Metropolis dynamics of binary sequences without 0000 or 1111

Each site of an infinite chain holds 0 or 1. There may be no string 0000 and no string 1111. All allowed configurations have equal weight. Each site flips at the rate min(1, new weight/old weight). Bound the generator's gap Δ in equilibrium.

All bounds are rounded outwards (lower ones down, upper ones up). The percentage width comes from the printed bounds, as does the percentage after “at least”, which is rounded down.

Minus the generator is H = Σhᵢ, where hᵢ flips site i (the dot), and is a projector times the sum g of its two rates:
context | 0 → 1 | 1 → 0 | g
001·001 001·010 001·011 001·100 001·101 010·010 010·011 010·100 010·101 010·110 011·001 011·010 011·011 100·100 100·101 100·110 and 10 more | 1 | 1 | 2
Elsewhere its value is forced.
The moves connect all fillings of 3 or more sites, so only constants are invariant.

On 2 free sites (in parentheses) between fixed ones, the nonzero blocks of H are
000(10,11)001 (and 19 more with this spectrum): [[1,−1], [−1,1]], eigenvalues 0, 2
001(00,01,10,11)010 (and 7 more with this spectrum): [[2,−1,−1,0], [−1,2,0,−1], [−1,0,2,−1], [0,−1,−1,2]], eigenvalues 0, 2 (×2), 4
001(00,01,10)100 (and 25 more with this spectrum): [[2,−1,−1], [−1,1,0], [−1,0,1]], eigenvalues 0, 1, 3

On 3 free sites, the slowest blocks of H are
000(100,101,110)100 (and 15 more with this spectrum): [[2,−1,−1], [−1,1,0], [−1,0,1]], eigenvalues 0, 1, 3
001(001,010,011,101,110)001 (and 7 more with this spectrum): [[2,0,−1,−1,0], [0,2,−1,0,−1], [−1,−1,2,0,0], [−1,0,0,1,0], [0,−1,0,0,1]], characteristic polynomial x(x² − 3x + 1)(x² − 5x + 5), eigenvalues 0, (3 − √5)/2, (5 − √5)/2, (3 + √5)/2, (5 + √5)/2
011(000,001,010,100,101)110 (and 1 more with this spectrum): [[3,−1,−1,−1,0], [−1,2,0,0,−1], [−1,0,1,0,0], [−1,0,0,2,−1], [0,−1,0,−1,2]], characteristic polynomial x(x − 2)(x³ − 8x² + 18x − 10), eigenvalues 0, 0.830, 2, 2.69, 4.48
011(001,010,011,101)001 (and 1 more with this spectrum): [[2,0,−1,−1], [0,1,−1,0], [−1,−1,2,0], [−1,0,0,1]], characteristic polynomial x(x − 2)(x² − 4x + 2), eigenvalues 0, 2 − √2, 2, 2 + √2

The transfer matrix on 000, 001, 010, 011, 100, 101, 110, 111 is [[0,1,0,0,0,0,0,0], [0,0,1,1,0,0,0,0], [0,0,0,0,1,1,0,0], [0,0,0,0,0,0,1,1], [1,1,0,0,0,0,0,0], [0,0,1,1,0,0,0,0], [0,0,0,0,1,1,0,0], [0,0,0,0,0,0,1,0]]. From (x + 1)x²(x² + 1)(x³ − x² − x − 1) = 0 its top eigenvalue is 1.839, with left vector (1, 1.544, 1.839, 1.839, 1.839, 1.839, 1.544, 1) and right (1, 1.839, 1.839, 1.544, 1.544, 1.839, 1.839, 1). Unrounded, these give P(0001) = 0.0497, P(0010) = 0.0767, P(0011) = 0.0644, P(0100) = 0.0767, P(0101) = 0.0914, P(0110) = 0.0914, P(0111) = 0.0497, P(1000) = 0.0497, P(1001) = 0.0914, P(1010) = 0.0914, P(1011) = 0.0767, P(1100) = 0.0644, P(1101) = 0.0767, P(1110) = 0.0497.

Upper bounds. A test function Σₓe^(ikx)uₓ gives Δ ≤ f/S, its Dirichlet form over its variance, per site. Below, [w] is 1 where the string w occurs and 0 elsewhere. For u = [0] at k = π, f sums probability × rate × |change|² over one direction of each move that contributes: 100(1→0)1 0.0417 × 1 × 1; 10(1→0)01 0.0497 × 1 × 1; 10(1→0)1 0.0767 × 1 × 1; 1(1→0)001 0.0417 × 1 × 1; 1(1→0)01 0.0767 × 1 × 1; 1(1→0)1 0.0497 × 1 × 1. S is the Fourier sum of the covariances at all distances, and both come from unrounded values. The best few distinct bounds from each length of string, with k the best multiple of π/2 or π/3 for each u:
u | mean | covariance at distance 0, 1, … | k | S | f | Δ ≤
[0] | 0.500 | 0.250, −0.0592, −0.0322 | π | 0.3684 | 0.3362 | 0.913
[00] | 0.191 | 0.154, 0.0133, −0.0364 | π/2 | 0.249 | 0.336 | 1.35
[01] | 0.309 | 0.214, −0.0956, −0.00421 | π | 0.433 | 0.573 | 1.33
[001] | 0.141 | 0.121, −0.0199, −0.0199 | π/2 | 0.175 | 0.287 | 1.64
[010] | 0.168 | 0.140, −0.0283, 0.0214 | π | 0.258 | 0.402 | 1.56
[0110] | 0.0914 | 0.0830, −0.00835, −0.00835, 0.00634 | 2π/3 | 0.1093 | 0.2368 | 2.17
Optimizing u on 4, 5, 6, 7, 9 sites (6, 12, 22, 40, 136 parameters, 0.2 s) gives Δ ≤ 0.836, 0.792, 0.786, 0.782, 0.781 at k = π.

Lower bounds. Let εₘ be the least nonzero level of m consecutive terms with the worst fixed boundary. Terms more than 3 apart commute, so their products are ≥ 0, and ‖h‖ ≤ 2. Squaring the block and adding its translates, as Knabe did, then gives Δ ≥ (mεₘ − 3² × 2)/(m − 3), which no length below makes positive. More flexibly, a semidefinite program makes Σᵢⱼhᵢhⱼ/(m − |i − j|) − γΣhᵢ/m + Y⊗1 − 1⊗Y ≥ 0 on the block, where Y acts on the excited states of m − 1 terms, within each class of strings that they connect. Over all translates Y cancels and only distant products are missing, so H² ≥ γH and Δ ≥ γ.
m | largest matrix | εₘ ≥ | that boundary | unknowns in Y | γ | seconds
4 | 12 | 0.3819 | 000…001 | 620 | 0.405 | 0.6
5 | 22 | 0.4531 | 011…110 | 2310 | 0.696 | 3
6 | 41 | 0.5627 | 011…001 | 8226 | 0.750 | 85
7 | 75 | 0.6098 | 011…001 | – | not run | 0.1
8 | 137 | 0.6181 | 000…001 | – | not run | 0.4

What mattered at m = 4. Each version of that inequality is limited by a worst block state (uncertified), whose products at distance 0, 1, … add up to about the best γ, in units of its energy. With Y = 0 it has 39, 11, 11, 39% of its energy on successive terms (averaged over degenerate states), whereas Y forces equal shares.
version | % of its energy in the leading contexts | products by distance | γ
Y = 0 | 011·001: 34, 100·110: 34, 001·010: 5, 010·100: 5, the rest: 22 | 2.000, −0.653, −0.029, −2.691 | none
full | 011·001: 8.9, 100·110: 8.9, 001·100: 5.6, 110·011: 5.6, the rest: 71.0 | 2.000, −0.669, −0.540, −0.386 | 0.405

So 0.750 ≤ Δ ≤ 0.781, a width of 4.0% of the upper bound. The level ε₈ ≤ 0.6182, with 16, 19, 7, 8, 8, 7, 19, 16% of its energy on successive terms (averaged over its degenerate states), lies at least 17% below Δ: the ends put it inside the bulk gap.